Power iteration with two-sided bounds for hard-core bosons on a graph of five sites and six bonds

The bonds ⟨ij⟩ are 1–2, 1–3, 2–3, 2–4, 3–4, 4–5. N bosons, at most one to a site, have H = Σ [V nᵢnⱼ − t(bᵢ†bⱼ + bⱼ†bᵢ)]. Enclose the lowest eigenvalue E₀ for
  (a) N = 2; t = 1; V = 3
  (b) N = 2; t = 2 on 1–2, 1–3 and 1 elsewhere; V = 2 on 2–3, 4–5 and −4 elsewhere
  (c) N = 2; t = 3 on 1–2, 1–3 and 1 elsewhere; V = 3 on 4–5 and −1 elsewhere

Bounds are rounded outwards (lower ones down, upper ones up). Percentages come from the rounded numbers as printed.

(a) No off-diagonal element is positive, so by Perron–Frobenius some ground state is nonnegative and has every symmetry. Up to the site permutation (2 3), the amplitudes (with their weights) are ψ₁ on 11000 (2), ψ₂ on 10010 (1), ψ₃ on 10001 (1), ψ₄ on 01100 (1), ψ₅ on 01010 (2), ψ₆ on 01001 (2), ψ₇ on 00011 (1). The weight w counts the configurations that share an amplitude. H is symmetric for the squared norm Σ wψ², and ⟨H⟩ = Σ wψ(Hψ)/Σ wψ². On the amplitudes, H acts as
  (Hψ)₁ = 2ψ₁ − ψ₂ − ψ₄
  (Hψ)₂ = −2ψ₁ − ψ₃ − 2ψ₅
  (Hψ)₃ = −ψ₂ − 2ψ₆
  (Hψ)₄ = −2ψ₁ + 3ψ₄ − 2ψ₅
  (Hψ)₅ = −ψ₂ − ψ₄ + 2ψ₅ − ψ₆
  (Hψ)₆ = −ψ₃ − ψ₅ − ψ₆ − ψ₇
  (Hψ)₇ = −2ψ₆ + 3ψ₇

For any positive ψ, E₀ lies between the least and the greatest ratio Hψ/ψ (Collatz–Wielandt), taken entry by entry. A well-chosen constant minus H amplifies the ground state. Apply 3 − H repeatedly, removing common factors. Each row gives valid bounds, rounded outwards, with the first entry that sets each, and the best are kept:
ψ | Hψ | least ratio | greatest ratio
(1, 1, 1, 1, 1, 1, 1) | (0, −5, −3, −1, −1, −4, 1) | −5.0000 (ψ₂) | 1.0000 (ψ₇)
(3, 8, 6, 4, 4, 7, 2) | (−6, −20, −22, −2, −11, −19, −8) | −4.0000 (ψ₇) | −0.5000 (ψ₄)
(15, 44, 40, 14, 23, 40, 14) | (−28, −116, −124, −34, −52, −117, −38) | −3.1000 (ψ₃) | −1.8666 (ψ₁)
(73, 248, 244, 76, 121, 237, 80) | (−178, −632, −722, −160, −319, −682, −234) | −2.9591 (ψ₃) | −2.1052 (ψ₄)
The last ψ has ⟨H⟩ = −790238/285494 ≤ −2.7679.

Hence −2.9591 ≤ E₀ ≤ −2.7679, a gap of 6.9% of the trial energy's depth below the best unsymmetrized configuration (at 0). Numerically (uncertified) E₀ ≈ −2.7887, so the lower bound has 89% of the slack.

(b) Now
  (Hψ)₁ = −5ψ₁ − ψ₂ − 2ψ₄
  (Hψ)₂ = −2ψ₁ − ψ₃ − 4ψ₅
  (Hψ)₃ = −ψ₂ − 4ψ₆
  (Hψ)₄ = −4ψ₁ + 2ψ₄ − 2ψ₅
  (Hψ)₅ = −2ψ₂ − ψ₄ − 5ψ₅ − ψ₆
  (Hψ)₆ = −2ψ₃ − ψ₅ − ψ₆ − ψ₇
  (Hψ)₇ = −2ψ₆ + 2ψ₇

Apply 2 − H repeatedly:
ψ | Hψ | least ratio | greatest ratio
(1, 1, 1, 1, 1, 1, 1) | (−8, −7, −5, −4, −9, −5, 0) | −9.0000 (ψ₅) | 0.0000 (ψ₇)
(10, 9, 7, 6, 11, 7, 2) | (−71, −71, −37, −50, −86, −34, −10) | −8.3334 (ψ₄) | −4.8571 (ψ₆)
(91, 89, 51, 62, 108, 48, 14) | (−668, −665, −281, −456, −828, −272, −68) | −7.6667 (ψ₅) | −4.8571 (ψ₇)
The last ψ has ⟨H⟩ = (−121576 − 59185 − 14331 − 28272 − 178848 − 26112 − 952)/(16562 + 7921 + 2601 + 3844 + 23328 + 4608 + 196) ≤ −7.2684.

Hence −7.6667 ≤ E₀ ≤ −7.2684, a gap of 12% of the trial energy's depth below the best unsymmetrized configuration (at −4). Numerically E₀ ≈ −7.3761, so the lower bound has 73% of the slack.

(c) Now
  (Hψ)₁ = −2ψ₁ − ψ₂ − 3ψ₄
  (Hψ)₂ = −2ψ₁ − ψ₃ − 6ψ₅
  (Hψ)₃ = −ψ₂ − 6ψ₆
  (Hψ)₄ = −6ψ₁ − ψ₄ − 2ψ₅
  (Hψ)₅ = −3ψ₂ − ψ₄ − 2ψ₅ − ψ₆
  (Hψ)₆ = −3ψ₃ − ψ₅ − ψ₆ − ψ₇
  (Hψ)₇ = −2ψ₆ + 3ψ₇

Apply 3 − H repeatedly:
ψ | Hψ | least ratio | greatest ratio
(1, 1, 1, 1, 1, 1, 1) | (−6, −9, −7, −9, −7, −6, 1) | −9.0000 (ψ₂) | 1.0000 (ψ₇)
(9, 12, 10, 12, 10, 9, 2) | (−66, −88, −66, −86, −77, −51, −12) | −7.7000 (ψ₅) | −5.6666 (ψ₆)
(93, 124, 96, 122, 107, 78, 18) | (−676, −924, −592, −894, −786, −491, −102) | −7.4517 (ψ₂) | −5.6666 (ψ₇)
The last ψ has ⟨H⟩ = (−125736 − 114576 − 56832 − 109068 − 168204 − 76596 − 1836)/(17298 + 15376 + 9216 + 14884 + 22898 + 12168 + 324) ≤ −7.0835.

Hence −7.4517 ≤ E₀ ≤ −7.0835, a gap of 6.1% of the trial energy's depth below the best unsymmetrized configuration (at −1). Numerically E₀ ≈ −7.1810, so the lower bound has 74% of the slack.